Do 3pσ and 3dπ cross in NaF¹⁹⁺?

An electron in ℝ³ has H = −½Δ − 11/r_A − 9/r_B in atomic units, with A and B fixed R apart. In ξ = (r_A+r_B)/R and η = (r_B−r_A)/R, the level 3pσ has axial angular momentum m = 0, one node in ξ and one node in η, and 3dπ has m = 1, no node in ξ and one node in η (the names are those of the united atom). Are their energies E(R) ever equal?

Bounds are rounded outwards (lower ones down, upper ones up). The column "apart by at least" and the percentage come from the printed bounds.

3pσ starts from charge 20's 3p as −200/9 − (1760/9)R². 2sσ and 3pσ never cross, so at large R they end at −121/8 (n = 2 on A) and −81/8 (n = 2 on B), 3pσ with parabolic numbers n₁ = 1, n₂ = 0. There it is about −81/8 − 11/R + 11/(3R²).
3dπ starts from charge 20's 3d as −200/9 − (880/63)R². 2pπ and 3dπ never cross, so at large R they end at −121/8 (n = 2 on A) and −81/8 (n = 2 on B), 3dπ with parabolic numbers n₁ = 0, n₂ = 0. There it is about −81/8 − 11/R.
These series put 3pσ lower at small R and 3dπ lower at large R.

With E = −2p²/R², 2r_Ar_B(H−E) is the sum of X = −∂(ξ²−1)∂ + m²/(ξ²−1) + p²(ξ²−1) − 20Rξ on ξ > 1 and Y = −∂(1−η²)∂ + m²/(1−η²) + p²(1−η²) − 2Rη on |η| < 1. 3pσ pairs X's second eigenvalue α with Y's second β, and 3dπ the lowest with the second. As α + β grows with p and vanishes at the level, a level is above a trial energy exactly when its α + β > 0 there. On Laguerre and Legendre series, X and Y are diagonal plus a sum of squares. Dropping the squares beyond a cut gives exact floors under α and β, and zeroing the coefficients beyond it gives ceilings.
At R = 0.4 and p = 1.37, 3pσ has α ≤ −3.1 and β ≤ 2.9, so α + β ≤ −0.2; 3dπ has α ≥ −6.93 and β ≥ 7.07, so α + β ≥ 0.14. So 3pσ < −2(1.37/0.4)² < 3dπ.
At R = 0.6 and p = 2, 3pσ has α ≥ −3.77 and β ≥ 3.88, so α + β ≥ 0.11; 3dπ has α ≤ −8.4 and β ≤ 8.3, so α + β ≤ −0.1. So 3dπ < −2(2/0.6)² < 3pσ.
Hence they cross between 0.4 and 0.6. At 0.6, cuts at N Laguerre and L Legendre terms give:
N | L | 3dπ | 3pσ | apart by at least | time
3 | 3 | [−28.2, −22.4] | [−23.8, −21.8] | overlap | 5 ms
3 | 5 | [−22.650, −22.628] | [−22.029, −22.007] | 0.599 | 5 ms
3 | 7 | [−22.629, −22.628] | [−22.008, −22.007] | 0.62 | 5 ms

Bisecting [0.4, 0.6], with cuts that enclose each level to 1/30 of their difference before rounding:
R | 3pσ | 3dπ | lower | N, L (each the larger of the two levels')
0.5 | [−23.09, −23.08] | [−22.94, −22.93] | 3pσ | 3, 6
0.55 | [−22.55, −22.54] | [−22.81, −22.80] | 3dπ | 3, 6
0.52 | [−22.871, −22.870] | [−22.890, −22.889] | 3dπ | 3, 6
0.51 | [−22.980, −22.979] | [−22.915, −22.914] | 3pσ | 3, 6
0.515 | [−22.926, −22.924] | [−22.903, −22.902] | 3pσ | 3, 6
0.518 | [−22.8922, −22.8920] | [−22.8951, −22.8949] | 3dπ | 4, 6
0.516 | [−22.915, −22.913] | [−22.901, −22.899] | 3pσ | 3, 6
0.517 | [−22.9031, −22.9030] | [−22.8976, −22.8975] | 3pσ | 4, 6
A crossing lies in [0.517, 0.518], a range of 0.19%. The product RE falls as R grows, by the virial theorem, so the energy there is between 0.518×(−22.893)/0.517 ≥ −22.938 and 0.517×(−22.903)/0.518 ≤ −22.858, using long cuts for 3pσ's floor at 0.518 and its ceiling at 0.517.

There, uncertified, 3pσ has kinetic energy 17.2, ⟨ξ⟩ = 1.85 and ⟨η⟩ = −0.40 in its eigenfunctions of X and Y, and 3dπ has 21.6, 1.82 and −0.06, so the slopes differ by 4.4/0.517 ≈ 8.5.

Since RE falls, on a stretch [x, y] the difference 3pσ − 3dπ is at least (y × 3pσ's floor at y − x × 3dπ's ceiling at x)/y:
on [1.06, 1.2], (1.06×20 − 1.2×17.5)/1.2 ≥ 0.166;
on [0.95, 1.06], (0.95×20.7 − 1.06×18.2)/1.06 ≥ 0.351;
on [0.856, 0.95], (0.856×21.3 − 0.95×18.9)/0.95 ≥ 0.292;
on [0.784, 0.856], (0.784×21.7 − 0.856×19.7)/0.856 ≥ 0.174;
on [0.73, 0.784], (0.73×22 − 0.784×20.3)/0.784 ≥ 0.184;
on [0.688, 0.73], (0.688×22.2 − 0.73×20.8)/0.73 ≥ 0.122;
on [0.656, 0.688], (0.656×22.3 − 0.688×21.2)/0.688 ≥ 0.0627;
on [0.6, 0.61], (0.6×22.62 − 0.61×21.91)/0.61 ≥ 0.339.
With 2 more such stretches, not shown, that excludes a crossing from 0.6 to 1.2.